4-state Potts model on the hexagonal lattice of chains, with J₁, J₂, J₃, J₄ and J₅

The infinite hexagonal lattice of chains consists of the integer points (x, y, z), with metric R² = 3x² + 3xy + 3y² + 2z². Each site has one of 4 colours s, and H = Σ J δ(sᵢ, sⱼ), counting each pair once, with couplings labelled by symmetry class.

class | R² | example | pairs per site
1 | 2 | (0,0,0) to (0,0,1) | 1
2 | 3 | (0,0,0) to (1,0,0) | 3
3 | 5 | (0,0,0) to (1,0,1) | 6
4 | 8 | (0,0,0) to (0,0,2) | 1
5 | 9 | (0,0,0) to (1,1,0) | 3

Bound the ground-state energy per site, E₀, for (J₁, J₂, J₃, J₄, J₅) = (12, 13, 9, 8, 13), (10, 7, 4, 3, −2), (20, −5, 5, 2, 3) and (6, 1, 2, −1, −1).

With spatial averages P = ⟨δ(sᵢ, sⱼ)⟩, the energy per site is E = J₁P₁ + 3J₂P₂ + 6J₃P₃ + J₄P₄ + 3J₅P₅. An inequality that holds in every state of a small cluster can be averaged over all the cluster's symmetry images. That makes it a linear constraint on these moments in any configuration, periodic or not. Below, a, b, c, … are the values on a cluster's sites, in order, and brackets give the classes of their pairs. Each step adds a constraint that the last optimum violates, and minimizes E again. The steps were picked from a wider search, with the final certificate known.

For (12, 13, 9, 8, 13), E = 12P₁ + 39P₂ + 54P₃ + 8P₄ + 39P₅. Term by term, E ≥ 0 at the moments (P₁, P₂, P₃, P₄, P₅) = (0, 0, 0, 0, 0).
On the 5-site cluster a (1,−1,0), b (−1,0,0), c (0,0,0), d (0,1,0), e (0,0,1) [ce in class 1; ac, bc, cd in 2; ae, be, de in 3; ab, ad, bd in 5], unit weights give ⟨Σ N²⟩ = 5 + 2P₁ + 6P₂ + 6P₃ + 6P₅ ≥ 4+1+1+1, or L₁ = −1 + P₁ + 3P₂ + 3P₃ + 3P₅ ≥ 0. Here N is the total weight of the sites of one colour, and 4 integers with a given sum have the least Σ N² when as equal as possible. It was −1 at the last optimum; now linear programming gives E ≥ 12 at (1, 0, 0, 0, 0).
On the 5-site cluster a (1,0,−1), b (0,0,0), c (0,1,0), d (1,1,0), e (1,0,1) [bc, cd in 2; ab, ac, ad, be, ce, de in 3; ae in 4; bd in 5], unit weights give ⟨Σ N²⟩ = 5 + 4P₂ + 12P₃ + 2P₄ + 2P₅ ≥ 4+1+1+1, or L₂ = −1 + 2P₂ + 6P₃ + P₄ + P₅ ≥ 0. It was −1; now E ≥ 57/4 at (0, 1/4, 1/12, 0, 0).
On a (0,0,−1), b (1,−1,0), c (−1,0,0), d (0,1,0), e (0,0,1) [ab, ac, ad, be, ce, de in 3; ae in 4; bc, bd, cd in 5], unit weights give ⟨Σ N²⟩ = 5 + 12P₃ + 2P₄ + 6P₅ ≥ 4+1+1+1, or L₃ = −1 + 6P₃ + P₄ + 3P₅ ≥ 0. It was −1/2; now E ≥ 44/3 at (0, 1/9, 1/9, 0, 1/9).
On a (0,0,−1), b (0,0,0), c (1,0,0), d (0,1,0), e (0,0,1) [ab, be in 1; bc, bd, cd in 2; ac, ad, ce, de in 3; ae in 4], unit weights give ⟨Σ N²⟩ = 5 + 4P₁ + 6P₂ + 8P₃ + 2P₄ ≥ 4+1+1+1, or L₄ = −1 + 2P₁ + 3P₂ + 4P₃ + P₄ ≥ 0. It was −2/9; now E ≥ 59/4 at (1/8, 1/12, 1/8, 0, 1/12).
On a (0,0,−1), b (1,−1,0), c (−1,0,0), d (0,0,0), e (0,1,0), f (0,0,1) [ad, df in 1; bd, cd, de in 2; ab, ac, ae, bf, cf, ef in 3; af in 4; bc, be, ce in 5], unit weights give ⟨Σ N²⟩ = 6 + 4P₁ + 6P₂ + 12P₃ + 2P₄ + 6P₅ ≥ 4+4+1+1, or L₅ = −2 + 2P₁ + 3P₂ + 6P₃ + P₄ + 3P₅ ≥ 0. It was −1/2; now E ≥ 15 at (1/2, 0, 1/6, 0, 0).
The certificate is E − 15 = 2L₁ + 3L₂ + 5L₅ + 12P₂ + 15P₅, in which no term is negative. From above, a search of periodic cells suggests colour 1 at (0,0,0), (1,0,1); colour 2 at (1,0,0), (0,0,1); colour 3 at (1,1,0), (1,1,1); otherwise colour 4, with periods (1,0,2), (−1,0,2), (0,2,0) (8-site cell). Per cell 4 of 8, 0 of 24, 8 of 48, 0 of 8 and 0 of 24 pairs are alike, which matches the optimum, so E₀ = 15.
Relative to the ordering energy (a uniformly random configuration’s energy minus this one’s), 38 − 15 = 23, the gap went 65%, 13%, 3.3%, 1.4%, 1.1%, 0, and dropping one constraint reopens it to 4.3% (L₁) or 1.1% (L₅). Dropping just L₂ costs nothing. As P₁ = 1/2 − (1/2)L₂ + (1/2)L₅ − (1/2)P₂ − P₅, any configuration within ε of E₀ has 1/2 − (1/6)ε ≤ P₁ ≤ 1/2 + (1/10)ε.

For (10, 7, 4, 3, −2), E = 10P₁ + 21P₂ + 24P₃ + 3P₄ − 6P₅. With L₁ to L₅, E ≥ −3 at (0, 0, 0, 1, 1).
On a (0,0,0), b (1,0,0), c (0,1,0), d (0,0,1), e (1,0,1) [ad, be in 1; ab, ac, bc, de in 2; ae, bd, cd, ce in 3], unit weights give ⟨Σ N²⟩ = 5 + 4P₁ + 8P₂ + 8P₃ ≥ 4+1+1+1, or L₆ = −1 + 2P₁ + 4P₂ + 4P₃ ≥ 0. It was −1; now E ≥ −1 at (1/2, 0, 0, 0, 1).
On a (0,0,0), b (1,0,0), c (0,1,0), d (0,0,1), e (1,0,1), f (0,1,1) [ad, be, cf in 1; ab, ac, bc, de, df, ef in 2; ae, af, bd, bf, cd, ce in 3], unit weights give ⟨Σ N²⟩ = 6 + 6P₁ + 12P₂ + 12P₃ ≥ 4+4+1+1, or L₇ = −2 + 3P₁ + 6P₂ + 6P₃ ≥ 0. It was −1/2; now E ≥ 2/3 at (2/3, 0, 0, 0, 1).
On a (0,0,−1), b (0,0,0), c (1,0,0), d (0,0,1) [ab, bd in 1; bc in 2; ac, cd in 3; ad in 4], weights 1, −1, 1, 1 give ⟨Σ N²⟩ = 4 − 4P₁ − 2P₂ + 4P₃ + 2P₄ ≥ 1+1, or L₈ = 1 − 2P₁ − P₂ + 2P₃ + P₄ ≥ 0. It was −1/3; now E ≥ 7/9 at (4/9, 1/9, 0, 0, 1).
On the tetrahedron a (1,0,0), b (0,1,0), c (0,0,1), d (0,0,2) [cd in 1; ab in 2; ac, bc in 3; ad, bd in a further class 6, with R² = 11], weights 1, 1, 1, −1 give ⟨Σ N²⟩ = 4 − 2P₁ + 2P₂ + 4P₃ − 4P₆ ≥ 1+1, or 1 − P₁ + P₂ + 2P₃ − 2P₆ ≥ 0. On a (0,0,0), b (1,0,0), c (0,0,1), d (0,1,1), e (0,0,2), f (1,0,2) [ac, ce in 1; ab, cd, ef in 2; ad, bc, bd, cf, de, df in 3; ae, bf in 4; af, be in 6], unit weights give ⟨Σ N²⟩ = 6 + 4P₁ + 6P₂ + 12P₃ + 4P₄ + 4P₆ ≥ 4+4+1+1, or −2 + 2P₁ + 3P₂ + 6P₃ + 2P₄ + 2P₆ ≥ 0. Adding these two cancels P₆ and leaves L₉ = −1 + P₁ + 4P₂ + 8P₃ + 2P₄ ≥ 0. It was −1/9; now E ≥ 5/6 at (1/3, 1/6, 0, 0, 1).
The certificate is E − 5/6 = (19/6)L₇ + (1/2)L₉ + P₃ + 2P₄ + 6(1 − P₅). Take colour 1 where 8x − 8y − z ≡ 0, 1, 5, 6, 11, 19 mod 24; colour 2 for 2, 10, 15, 16, 20, 21; colour 3 for 7, 12, 13, 17, 18, 23; otherwise colour 4 (24-site cell). Per cell 8 of 24, 12 of 72, 0 of 144, 0 of 24 and 72 of 72 pairs are alike, which matches the optimum, so E₀ = 5/6.
Relative to the ordering energy, 13 − 5/6 = 73/6, the gap went 32%, 15%, 1.4%, 0.46%, 0, and dropping one constraint reopens it to 12% (L₇) or 0.46% (L₉). For general couplings the multipliers are (4J₁ − 3J₂)/6 on L₇, (3J₂ − 2J₁)/2 on L₉, 4J₁ − 9J₂ + 6J₃ on P₃, 2J₁ − 3J₂ + J₄ on P₄ and −3J₅ on (1 − P₅). Varying J₄ alone, the proof holds for J₄ ≥ 1.

For (20, −5, 5, 2, 3), E = 20P₁ − 15P₂ + 30P₃ + 2P₄ + 9P₅. With L₁ to L₉, E ≥ −13 at (0, 1, 0, 1, 0).
On (0,0,0), (1,0,0), (1,1,0) [ab, bc in 2; ac in 5], weights 1, −1, 1 give ⟨Σ N²⟩ = 3 − 4P₂ + 2P₅ ≥ 1, or L₁₀ = 1 − 2P₂ + P₅ ≥ 0. It was −1; now E ≥ −7 at (0, 2/3, 0, 0, 1/3).
The certificate is E + 7 = (1/2)L₃ + (15/2)L₁₀ + 20P₁ + 27P₃ + (3/2)P₄. Take colour 1 at (0,0,0), (0,1,0); colour 2 at (0,0,2), (0,1,2); colour 3 at (0,0,3), (0,1,3); otherwise colour 4, with periods (1,0,0), (1,−2,2), (−1,2,2) (8-site cell). Per cell 0 of 8, 16 of 24, 0 of 48, 0 of 8 and 8 of 24 pairs are alike, which matches the optimum, so E₀ = −7.
Relative to the ordering energy, 23/2 + 7 = 37/2, the gap went 32%, 0, and dropping one constraint reopens it to 1.8% (L₃) or 32% (L₁₀). For general couplings the multipliers are (J₂ + 2J₅)/2 on L₃, −3J₂/2 on L₁₀, J₁ on P₁, 6J₃ − 3J₂ − 6J₅ on P₃ and (2J₄ − J₂ − 2J₅)/2 on P₄. Varying J₅ alone, the proof holds for 5/2 ≤ J₅ ≤ 9/2. Below 5/2 the structure is beaten by colour 1 where z ≡ 0 mod 3; colour 2 for 1; otherwise colour 3 (3-site cell), with moments (0, 1, 0, 0, 1).

For (6, 1, 2, −1, −1), E = 6P₁ + 3P₂ + 12P₃ − P₄ − 3P₅. With L₁ to L₁₀, E ≥ −3 at (0, 1/3, 0, 1, 1).
The certificate is E + 3 = (1/2)L₇ + (9/2)P₁ + 9P₃ + (1 − P₄) + 3(1 − P₅). Take colour 1 where 2x − 2y + 3z ≡ 0 mod 6; colour 2 for 1; colour 3 for 3, 5; otherwise colour 4 (6-site cell). Per cell 0 of 6, 6 of 18, 0 of 36, 6 of 6 and 18 of 18 pairs are alike, which matches the optimum, so E₀ = −3.
Relative to the ordering energy, 17/4 + 3 = 29/4, dropping one constraint reopens the gap to 3.4% (L₇). The simpler choice of colour 1 where z ≡ 0 mod 2; otherwise colour 2 (2-site cell) has moments (0, 1, 0, 1, 1), so the certificate's nonzero term is L₇ = 4, and it lies (1/2)·4 = 2 above the lower bound.

The searches whose results were kept took 0.7 s.